How strongly can an electron–hole liquid bind?

Electrons of charge −1 and principal masses 1, 1 and 20 neutralize holes of charge 1 and principal masses 10, 10 and 30, in three dimensions, with Coulomb forces, in Hartree units. Both are fermions, whose numbers of flavours (spins and valleys, electrons first) are (2, 1), (2, 8), (4, 4), (4, 8) or (6, 8). We bound e, the least energy per hole over all numbers of particles.

The ratios of lower to upper bounds come from the printed numbers, and are rounded up.

Freeze one species, and let the other, with ν flavours and density ρ, move among them. By the Lieb–Thirring inequality its kinetic energy is at least K∫ρ^(5/3), with K = 0.3(6π²/(1.456ν))^(2/3)/m, where the geometric mean mass m is 2.715 for electrons and 14.43 for holes. Each step is rounded to the safe side.

Baxter's inequality bounds the whole Coulomb energy by −pΣ1/Dᵢ, Dᵢ being a moving particle's distance to the nearest frozen one, and p = 3. Add and subtract μ for each moving particle. Minimizing over ρ, the well (p/r − μ)₊ around each frozen particle costs at most w/√μ, with w = (π²/2)(0.6/K)^(3/2)p³. So e ≥ −μ − w/√μ.

Flavours | (2, 1) | (2, 8) | (4, 4) | (4, 8) | (6, 8)
electrons move: K | 0.8232 | 0.8232 | 0.5186 | 0.5186 | 0.3957
w | 82.91 | 82.91 | 165.9 | 165.9 | 248.8
best μ | 12.0 | 12.0 | 19.0 | 19.0 | 24.9
e ≥ | −36.0 | −36.0 | −57.1 | −57.1 | −74.8
holes move: K | 0.2458 | 0.06146 | 0.09757 | 0.06146 | 0.06146
w | 508.2 | 4065 | 2032 | 4065 | 4065
best μ | 40.1 | 160 | 101 | 160 | 160
e ≥ | −121 | −482 | −304 | −482 | −482

Thomas–Fermi theory keeps the screening. By Teller's theorem its molecules lie above their separate atoms. For an atom of charge z, any screened potential zχ(br)/r with χ(0) = 1 gives E ≥ −1.6π(0.6/K)^(3/2)z^(5/2)I/√b − z²bJ/2, with I = ∫χ^(5/2)dy/√y and J = ∫χ′²dy. The best b turns that into −cz^(7/3)/K.

χ(y) | I, a Beta function | J | c ≤
(1 − y)⁶, cut at 1 | B(1/2, 16) = 0.4466 | 36/11 | 2.291
(1 − y)⁷, cut at 1 | B(1/2, 37/2) = 0.4149 | 49/13 | 2.287
(1 + y)^(−4) | B(1/2, 19/2) = 0.5827 | 16/9 | 2.232
(1 + y)^(−5) | B(1/2, 12) = 0.5170 | 25/11 | 2.237

By the Lieb–Oxford inequality, exchange and correlation gain at most 1.64∫ρ^(4/3). A share x of the kinetic energy caps that at 1.64²/(4xK) for each moving particle. So e ≥ −a/(1 − x) − s/x, which at best is −(√a + √s)², with the atoms' a = 2.232/K and s = 0.6724/K. Finally, split H = (T₁ + θV) + (T₂ + (1 − θ)V) to use both kinetic energies. Bounds −A and −B go with the coupling's square, so e ≥ −θ²A − (1 − θ)²B, or −AB/(A + B) at best.

Flavours | (2, 1) | (2, 8) | (4, 4) | (4, 8) | (6, 8)
electrons move: a | 2.712 | 2.712 | 4.304 | 4.304 | 5.641
s | 0.8169 | 0.8169 | 1.297 | 1.297 | 1.700
e ≥ | −6.51 | −6.51 | −10.4 | −10.4 | −13.6
holes move: a | 9.081 | 36.32 | 22.88 | 36.32 | 36.32
s | 2.736 | 10.95 | 6.892 | 10.95 | 10.95
e ≥ | −21.8 | −87.2 | −54.9 | −87.2 | −87.2
electrons' θ, by Teller | 0.77 | 0.93 | 0.84 | 0.89 | 0.87
e ≥, both, by Baxter | −27.8 | −33.5 | −48.1 | −51.1 | −64.8
e ≥, both, by Teller | −5.02 | −6.06 | −8.75 | −9.30 | −11.8

From above, distant excitons with a spherical 1s orbital and the direction-averaged reduced mass 180/137 give e ≤ −0.6569. Fermi seas at hole density n give tn^(2/3) − un^(1/3), or −u²/(4t) at best.

Flavours | (2, 1) | (2, 8) | (4, 4) | (4, 8) | (6, 8)
t, kinetic | 1.374 | 1.137 | 0.7918 | 0.7454 | 0.5876
u, exchange | 1.525 | 1.072 | 1.062 | 0.9443 | 0.8822
e ≤, seas | −0.423 | −0.252 | −0.356 | −0.299 | −0.331
best lower/best upper | 7.65 | 9.23 | 13.4 | 14.2 | 18.0

So the matter is stable, and its binding is known to within a factor that runs from 7.65 to 18.0.